Bounding H² instead of H: six Pauli strings on four qubits

Each site has a spin ½ with Pauli matrices X, Y, Z, and a string is a product of these. Enclose the lowest eigenvalue E₀ of
  (a) H = −X₁ + Z₁X₂ − X₁X₄ + X₂Z₃ + Z₂X₄ − Y₃Z₄
  (b) H = −X₁ − 2Z₁X₂ + X₁X₄ + 2X₂Z₃ − Z₂X₄ + 2Y₃Z₄
  (c) H = X₁ − 3Z₁X₂ + 3X₁X₄ + 2X₂Z₃ + 3Z₂X₄ + Y₃Z₄

Bounds are rounded outwards (lower ones down, upper ones up). Percentages come from the rounded numbers as printed.

(a) A sum Σ aP of mutually anticommuting strings squares to Σ a², so it is at least −√(Σ a²). Splitting the terms into such groups,
  Z₁X₂ − X₁X₄ ≥ −√(1 + 1) = −√2
  X₂Z₃ + Z₂X₄ − Y₃Z₄ ≥ −√(1 + 1 + 1) = −√3
  −X₁ ≥ −1
and E₀ ≥ −1 − √2 − √3 ≥ −4.1463.

In H², only commuting pairs leave cross terms:
  2(−X₁)(−X₁X₄) = 2X₄
  2(−X₁)(X₂Z₃) = −2X₁X₂Z₃
  2(−X₁)(Z₂X₄) = −2X₁Z₂X₄
  2(−X₁)(−Y₃Z₄) = 2X₁Y₃Z₄
  2(Z₁X₂)(X₂Z₃) = 2Z₁Z₃
  2(Z₁X₂)(−Y₃Z₄) = −2Z₁X₂Y₃Z₄
  2(−X₁X₄)(X₂Z₃) = −2X₁X₂Z₃X₄
  2(−X₁X₄)(Z₂X₄) = −2X₁Z₂
So H² = 6 + 2X₄ − 2X₁X₂Z₃ − 2X₁Z₂X₄ + 2X₁Y₃Z₄ + 2Z₁Z₃ − 2Z₁X₂Y₃Z₄ − 2X₁X₂Z₃X₄ − 2X₁Z₂.

Grouping again,
  −2X₁Z₂ − 2X₁X₂Z₃ ≤ √(4 + 4) = 2√2
  2Z₁Z₃ − 2X₁Z₂X₄ − 2X₁X₂Z₃X₄ − 2Z₁X₂Y₃Z₄ ≤ √(4 + 4 + 4 + 4) = 4
  2X₄ + 2X₁Y₃Z₄ ≤ √(4 + 4) = 2√2
Thus H² ≤ 10 + 4√2 and E₀ ≥ −3.9569.

For an upper bound, take these blocks side by side (unnormalized, with Z = 1 on ↑):
  |↑↑⟩ + 3|↑↓⟩ + 2|↓↑⟩ + 4|↓↓⟩ on sites 1 and 2, with ⟨X₁⟩ = 14/15, ⟨X₂⟩ = 11/15, ⟨Z₂⟩ = −2/3, ⟨Z₁X₂⟩ = −1/3
  −i|↑↑⟩ + i|↑↓⟩ + 5|↓↑⟩ + 5|↓↓⟩ on sites 3 and 4, with ⟨Z₃⟩ = −12/13, ⟨X₄⟩ = 12/13, ⟨Y₃Z₄⟩ = 5/13
A term's mean is the product of its parts' means in the blocks. This gives ⟨H⟩ = −14/15 − 1/3 − (14/15)·(12/13) + (11/15)·(−12/13) + (−2/3)·(12/13) − 5/13 = −742/195 ≤ −3.8051.

Hence −3.9569 ≤ E₀ ≤ −3.8051, a gap of 4.0% of the trial energy's depth below the spectrum's mean (at 0). Numerically (uncertified) E₀ ≈ −3.8315, so the lower bound has 83% of the slack.

(b) Grouping the terms,
  −2Z₁X₂ + X₁X₄ ≥ −√(4 + 1) = −√5
  2X₂Z₃ − Z₂X₄ + 2Y₃Z₄ ≥ −√(4 + 1 + 4) = −3
  −X₁ ≥ −1
and E₀ ≥ −4 − √5 ≥ −6.2361.

The cross terms are
  2(−X₁)(X₁X₄) = −2X₄
  2(−X₁)(2X₂Z₃) = −4X₁X₂Z₃
  2(−X₁)(−Z₂X₄) = 2X₁Z₂X₄
  2(−X₁)(2Y₃Z₄) = −4X₁Y₃Z₄
  2(−2Z₁X₂)(2X₂Z₃) = −8Z₁Z₃
  2(−2Z₁X₂)(2Y₃Z₄) = −8Z₁X₂Y₃Z₄
  2(X₁X₄)(2X₂Z₃) = 4X₁X₂Z₃X₄
  2(X₁X₄)(−Z₂X₄) = −2X₁Z₂
So H² = 15 − 2X₄ − 4X₁X₂Z₃ + 2X₁Z₂X₄ − 4X₁Y₃Z₄ − 8Z₁Z₃ − 8Z₁X₂Y₃Z₄ + 4X₁X₂Z₃X₄ − 2X₁Z₂.

Grouping again,
  −2X₁Z₂ − 4X₁X₂Z₃ ≤ √(4 + 16) = 2√5
  −8Z₁Z₃ + 2X₁Z₂X₄ + 4X₁X₂Z₃X₄ − 8Z₁X₂Y₃Z₄ ≤ √(64 + 4 + 16 + 64) = 2√37
  −2X₄ − 4X₁Y₃Z₄ ≤ √(4 + 16) = 2√5
Thus H² ≤ 15 + 4√5 + 2√37 and E₀ ≥ −6.0092.

For an upper bound, take these blocks side by side:
  3|↑↑⟩ + 4|↑↓⟩ + |↓↑⟩ + 2|↓↓⟩ on sites 1 and 2, with ⟨X₁⟩ = 11/15, ⟨X₂⟩ = 14/15, ⟨Z₂⟩ = −1/3, ⟨Z₁X₂⟩ = 2/3
  i|↑↑⟩ + i|↑↓⟩ + 3|↓↑⟩ − 3|↓↓⟩ on sites 3 and 4, with ⟨Z₃⟩ = ⟨X₄⟩ = −4/5, ⟨Y₃Z₄⟩ = −3/5
This gives ⟨H⟩ = −11/15 − 2·(2/3) + (11/15)·(−4/5) + 2·(14/15)·(−4/5) − (−1/3)·(−4/5) + 2·(−3/5) = −421/75 ≤ −5.6133.

Hence −6.0092 ≤ E₀ ≤ −5.6133, a gap of 7.1% of the trial energy's depth below the spectrum's mean (at 0). Numerically E₀ ≈ −5.6675, so the lower bound has 86% of the slack.

(c) Grouping the terms,
  −3Z₁X₂ + 3X₁X₄ ≥ −√(9 + 9) = −3√2
  2X₂Z₃ + 3Z₂X₄ + Y₃Z₄ ≥ −√(4 + 9 + 1) = −√14
  X₁ ≥ −1
and E₀ ≥ −1 − 3√2 − √14 ≥ −8.9843.

The cross terms are
  2(X₁)(3X₁X₄) = 6X₄
  2(X₁)(2X₂Z₃) = 4X₁X₂Z₃
  2(X₁)(3Z₂X₄) = 6X₁Z₂X₄
  2(X₁)(Y₃Z₄) = 2X₁Y₃Z₄
  2(−3Z₁X₂)(2X₂Z₃) = −12Z₁Z₃
  2(−3Z₁X₂)(Y₃Z₄) = −6Z₁X₂Y₃Z₄
  2(3X₁X₄)(2X₂Z₃) = 12X₁X₂Z₃X₄
  2(3X₁X₄)(3Z₂X₄) = 18X₁Z₂
So H² = 33 + 6X₄ + 4X₁X₂Z₃ + 6X₁Z₂X₄ + 2X₁Y₃Z₄ − 12Z₁Z₃ − 6Z₁X₂Y₃Z₄ + 12X₁X₂Z₃X₄ + 18X₁Z₂.

Grouping again,
  18X₁Z₂ − 12Z₁Z₃ + 12X₁X₂Z₃X₄ ≤ √(324 + 144 + 144) = 6√17
  4X₁X₂Z₃ + 6X₁Z₂X₄ ≤ √(16 + 36) = 2√13
  6X₄ + 2X₁Y₃Z₄ − 6Z₁X₂Y₃Z₄ ≤ √(36 + 4 + 36) = 2√19
Thus H² ≤ 33 + 2√13 + 6√17 + 2√19 and E₀ ≥ −8.583.

For an upper bound, take these blocks side by side:
  3|↑↑⟩ + 6|↑↓⟩ − |↓↑⟩ − 4|↓↓⟩ on sites 1 and 2, with ⟨X₁⟩ = −27/31, ⟨X₂⟩ = 22/31, ⟨Z₂⟩ = −21/31, ⟨Z₁X₂⟩ = 14/31
  |↓↑⟩ + |↓↓⟩ on sites 3 and 4, with ⟨Z₃⟩ = −1, ⟨X₄⟩ = 1, ⟨Y₃Z₄⟩ = 0
This gives ⟨H⟩ = −27/31 − 3·(14/31) + 3·(−27/31) + 2·(22/31)·(−1) + 3·(−21/31) = −257/31 ≤ −8.2903.

Hence −8.583 ≤ E₀ ≤ −8.2903, a gap of 3.5% of the trial energy's depth below the spectrum's mean (at 0). Numerically E₀ ≈ −8.4471, so the upper bound has 54% of the slack.